The best order of 9 unequal parallel dipoles on a ring

9 classical particles move on a circle of radius 1: 4 of kind A (moment q = 3), 4 of kind B (moment q = 4) and 1 of kind C (moment q = 6). A pair at chord distance r adds qq′/r³. Find the order in the ground state, and enclose its energy E₀.

Bounds, including the cost of other orders, are rounded outwards (lower ones down, upper ones up), and the closest rival's energy down and its slack up. Percentages come from the printed bounds.

Clusters first. Each pair is best off diametrically opposite, which gives AA 6 × 1.125, AB 16 × 1.5, AC 4 × 2.25, BB 6 × 2, BC 4 × 3. So E₀ ≥ 63.75. The sum of a triple's three such pair energies has the minimum (certified as below) AAA 5.196 (×4), AAB 6.327 (×24), AAC 8.485 (×6), ABB 7.667 (×24), ABC 10.221 (×16), BBB 9.238 (×4), BBC 12.226 (×6). Each pair lies in 7 triples, and dividing the total by 7 gives E₀ ≥ 97.34. The 126 clusters of 4, divided by 21, give 139.40. The 126 clusters of 5, divided by 35, give 190.35.

In a fixed cyclic order a pair's angle θ stays between 0 and 2π, and with r = 2 sin(θ/2) its energy has a second derivative of at least (3/32)qq′. Under shifts δ with Σqδ = 0, the pairs' Taylor terms ½ × (3/32)qq′(δ − δ′)² add up to (51/32)Σqδ², as Σq = 34. So trial angles with net torques G (per radian) bound their whole order by E ≥ E_trial − Σ (8/51)G²/q. Take ABABBABAC at 0, 38.89, 77.65, 116.44, 157.84, 196.62, 235.38, 274.27, 317.14 degrees. For each later particle, a row gives the distance, the pair energy and the torque on that particle, each calculated from the angles.
A₁ | 0.666, 40.65769, 172.747 | 1.254, 4.56527, 8.509 | 1.7, 2.44184, 2.269 | 1.963, 1.58711, 0.466 | 1.979, 1.16119, −0.254 | 1.771, 2.16054, −1.701 | 1.361, 3.57357, −5.776 | 0.731, 46.13223, −176.302
B₂ | 0.664, 41.05225, 175.056 | 1.253, 8.14251, 15.204 | 1.723, 3.12899, 2.767 | 1.962, 1.58801, 0.469 | 1.979, 2.06332, −0.448 | 1.771, 2.16054, −1.701 | 1.309, 10.70458, −18.553
A₃ | 0.664, 40.96073, 174.52 | 1.288, 5.6146, 10.003 | 1.723, 1.75951, 1.556 | 1.962, 1.58801, 0.469 | 1.979, 1.16119, −0.254 | 1.736, 3.43764, −2.947
B₄ | 0.707, 45.28501, 179.765 | 1.288, 5.61634, 10.008 | 1.723, 3.12947, 2.768 | 1.963, 1.58719, 0.466 | 1.967, 3.15134, −0.863
B₅ | 0.664, 40.99121, 174.699 | 1.252, 8.14516, 15.212 | 1.7, 2.44224, 2.27 | 1.967, 3.15134, 0.863
A₆ | 0.664, 41.05225, 175.056 | 1.254, 4.56527, 8.509 | 1.737, 3.43712, 2.946
B₇ | 0.666, 40.65769, 172.747 | 1.309, 10.70134, 18.544
A₈ | 0.731, 46.10147, 176.139
particle | G | slack
A₁ | 0.042 | 9.2×10⁻⁵
B₂ | −0.047 | 8.7×10⁻⁵
A₃ | 0.218 | 0.0025
B₄ | −0.151 | 0.00089
B₅ | −0.043 | 7.3×10⁻⁵
A₆ | −0.033 | 5.7×10⁻⁵
B₇ | 0.065 | 0.00017
A₈ | 0.122 | 0.00078
C₉ | −0.173 | 0.00078
The rows' pair energies sum to 102.27944 + 68.8402 + 54.52168 + 58.76935 + 54.72995 + 49.05464 + 51.35903 + 46.10147. The minimum for ABABBABAC is therefore in [485.6503, 485.6558].

trial for ABABBABAC | lower | upper | gap/E₀
equal spacing | −320 | 491 | 167%
equilibrium rounded to 5° | −2836 | 496 | 686%
equilibrium rounded to 1° | 409 | 486 | 16%
equilibrium rounded to 0.1° | 485.11 | 485.66 | 0.11%
Measured from the final upper bound, the cluster bounds leave 87%, 80%, 71% and 61%.

The closest rival, ABABABBAC, taken at 0, 38.89, 77.64, 116.37, 155.1, 193.88, 235.31, 274.26, 317.14, has the torques 0.1147, −0.0498, 0.0094, −0.0688, 0.0836, −0.0736, 0.1621, −0.0879, −0.0897, so it can't go below its energy less its slack, 485.6816 − 0.0032 = 485.6784. Certifying all 38 orders (up to rotation and reflection) at their equilibria, in interval arithmetic, took 0.05 s. The table has the lowest 14 and the highest two.
rank | order | spacings, each to the nearest degree | E, at least
1 | ABABBABAC | 39, 39, 39, 41, 39, 39, 39, 43, 43 | 485.65574
2 | ABABABBAC | 39, 39, 39, 39, 39, 41, 39, 43, 43 | 485.6816
3 | AABBABBAC | 36, 39, 41, 39, 39, 41, 39, 43, 43 | 485.914
4 | AABBBABAC | 36, 39, 41, 41, 39, 39, 39, 43, 43 | 485.922
5 | AABABBBAC | 36, 39, 39, 39, 41, 41, 39, 43, 43 | 485.959
6 | AABBACABB | 36, 39, 41, 39, 43, 43, 39, 41, 39 | 486.043
7 | AABACABBB | 36, 39, 39, 43, 43, 39, 41, 41, 39 | 486.062
8 | AABBBBAAC | 36, 39, 41, 42, 41, 39, 36, 43, 43 | 486.199
9 | ABABABABC | 39, 39, 39, 39, 39, 39, 39, 46, 43 | 486.295
10 | AAABBBBAC | 36, 36, 39, 41, 42, 41, 39, 43, 43 | 486.367
11 | AABBABABC | 36, 39, 41, 39, 39, 39, 39, 46, 43 | 486.519
12 | AABABBABC | 36, 39, 39, 39, 41, 39, 39, 46, 43 | 486.530
13 | AABBABACB | 36, 39, 41, 39, 39, 39, 43, 46, 39 | 486.606
14 | AABACBABB | 36, 39, 39, 43, 46, 39, 39, 41, 39 | 486.643
37 | AAAABBBCB | 36, 36, 36, 39, 41, 42, 46, 46, 39 | 488.29
38 | AAAABBCBB | 36, 36, 36, 39, 42, 46, 46, 42, 39 | 488.38
The first equilibrium's energy is at most 485.65575. So 485.65574 ≤ E₀ ≤ 485.65575, and the ground state is ABABBABAC. Any inequivalent order costs at least 0.025 more, about 0.0051% of E₀.